Building the Kantorovich potential of three dipoles on 8 sites of a square lattice

A finite lattice model has three dipoles, at most one per site. The sites are A (1,0), B (2,0), C (3,0), D (4,0), E (0,1), F (1,1), G (3,1), H (3,2):

    A B C D
  E F   G
        H

The dipolar pair energy 200/r³ is rounded to w = 200, 71, 25, 18, 9, 7, 6, 3 at squared distances r² = 1, 2, 4, 5, 8, 9, 10, 17. The mean occupations are ρ = A 0.15, B 0.4, C 0.55, D 0.25, E 0.6, F 0.25, G 0.5, H 0.3. A plan is a mixture of configurations (lists of occupied sites) with these means, and V is the least mean repulsion of any plan. No quantum state with these occupations has less.

The pair energies are
    B   C   D  E   F   G   H
A 200  25   7 71 200  18   9
B     200  25 18  71  71  18
C         200  6  18 200  25
D              3   6  71  18
E                200   7   6
F                     25  18
G                        200

Given any potential u on the sites, call a configuration's repulsion minus its sum of u its net energy. If c is the lowest of the 56 net energies, averaging gives V ≥ c + Σ u_i ρ_i. Start from the Hartree potential Σ_{j≠i} w_ij ρ_j, rounded: u = A 200, B 216, C 249, D 165, E 77, F 208, G 229, H 135. The lowest is CFH, with c = 61 − 249 − 208 − 135 = −531, so V ≥ −531 + 547.8 = 16.8.

If every lowest configuration has at most k dipoles in a set S, but ρ(S) > k, raising u on S by δ gains δ(ρ(S) − k), until a fuller configuration ties. Each step scans many sets for an S with a large gain. It lists the configurations that are lowest, then one that ties with them soonest and its present net energy.
1. S = E has ρ = 0.6 but gets none from CFH. BEG has 1 there, at 96 − 216 − 77 − 229 = −426, so δ = 105. Now u = (200, 216, 249, 165, 182, 208, 229, 135), c = −531, V ≥ 79.8.
2. S = CDG has ρ = 1.3 but gets 1 from BEG, CFH. DFG has 2 there, at 102 − 165 − 208 − 229 = −500, so δ = 31. Now u = (200, 216, 280, 196, 182, 208, 260, 135), c = −562, V ≥ 89.1.
3. S = BCD has ρ = 1.2 but gets 1 from BEG, CFH, DFG. BDE has 2 there, at 46 − 216 − 196 − 182 = −548, so δ = 14. Now u = (200, 230, 294, 210, 182, 208, 260, 135), c = −576, V ≥ 91.9.
4. S = CG has ρ = 1.05 but gets at most 1 from BDE, BEG, CFH, DFG. CEG has 2 there, at 213 − 294 − 182 − 260 = −523, so δ = 53. Now u = (200, 230, 347, 210, 182, 208, 313, 135), c = −629, V ≥ 94.55.
5. S = BCD has ρ = 1.2 but gets 1 from BEG, CEG, CFH, DFG. BDG has 2 there, at 167 − 230 − 210 − 313 = −586, so δ = 43. Now u = (200, 273, 390, 253, 182, 208, 313, 135), c = −672, V ≥ 103.15.
6. S = ADEH has ρ = 1.3 but gets 1 from BDG, BEG, CEG, CFH, DFG. ACE has 2 there, at 102 − 200 − 390 − 182 = −670, so δ = 2. Now u = (202, 273, 390, 255, 184, 208, 313, 137), c = −674, V ≥ 103.75.
7. S = BCDEF has ρ = 2.05 but gets at most 2 from ACE, ADG, BDG, BEG, CEG, CEH, CFH, DFG. BDE has 3 there, at 46 − 273 − 255 − 184 = −666, so δ = 8. Now u = (202, 281, 398, 263, 192, 216, 313, 137), c = −690, V ≥ 104.15.

The lowest configurations can now be mixed into ρ, and such a plan attains the bound:
probability | configuration | repulsion | sum of u
0.2 | BEG | 18 + 71 + 7 = 96 | 786
0.2 | CFH | 18 + 25 + 18 = 61 | 751
0.15 | ACE | 25 + 71 + 6 = 102 | 792
0.15 | BDG | 25 + 71 + 71 = 167 | 857
0.1 | CEG | 6 + 200 + 7 = 213 | 903
0.1 | CEH | 6 + 25 + 6 = 37 | 727
0.05 | BDE | 25 + 18 + 3 = 46 | 736
0.05 | DFG | 6 + 71 + 25 = 102 | 792
Hence V = 0.2·96 + 0.2·61 + 0.15·102 + 0.15·167 + 0.1·213 + 0.1·37 + 0.05·46 + 0.05·102 = 104.15, which is 169.89 below the mean field, Σ_{i<j} w_ij ρ_i ρ_j ≈ 274.04. Relative to that 169.89, the gap was 51% initially, 8.9% after step 2, 5.7% after step 4 and 0.24% after step 6.

Other starting points would have given:
trial potential | u, rounded | lowest | V ≥ | gap
zero | 0, 0, 0, 0, 0, 0, 0, 0 | DEH | 27 | 45%
the Fermi–Amaldi potential, 2/3 of Σ_{j≠i} w_ij ρ_j | 133, 144, 166, 110, 51, 138, 153, 90 | CFH | 31.95 | 42%
the potential of ρ less the one unit of charge nearest the site (its own first) | 56, 96, 159, 41, 17, 58, 129, 30 | ACH, CFH | 56.7 | 28%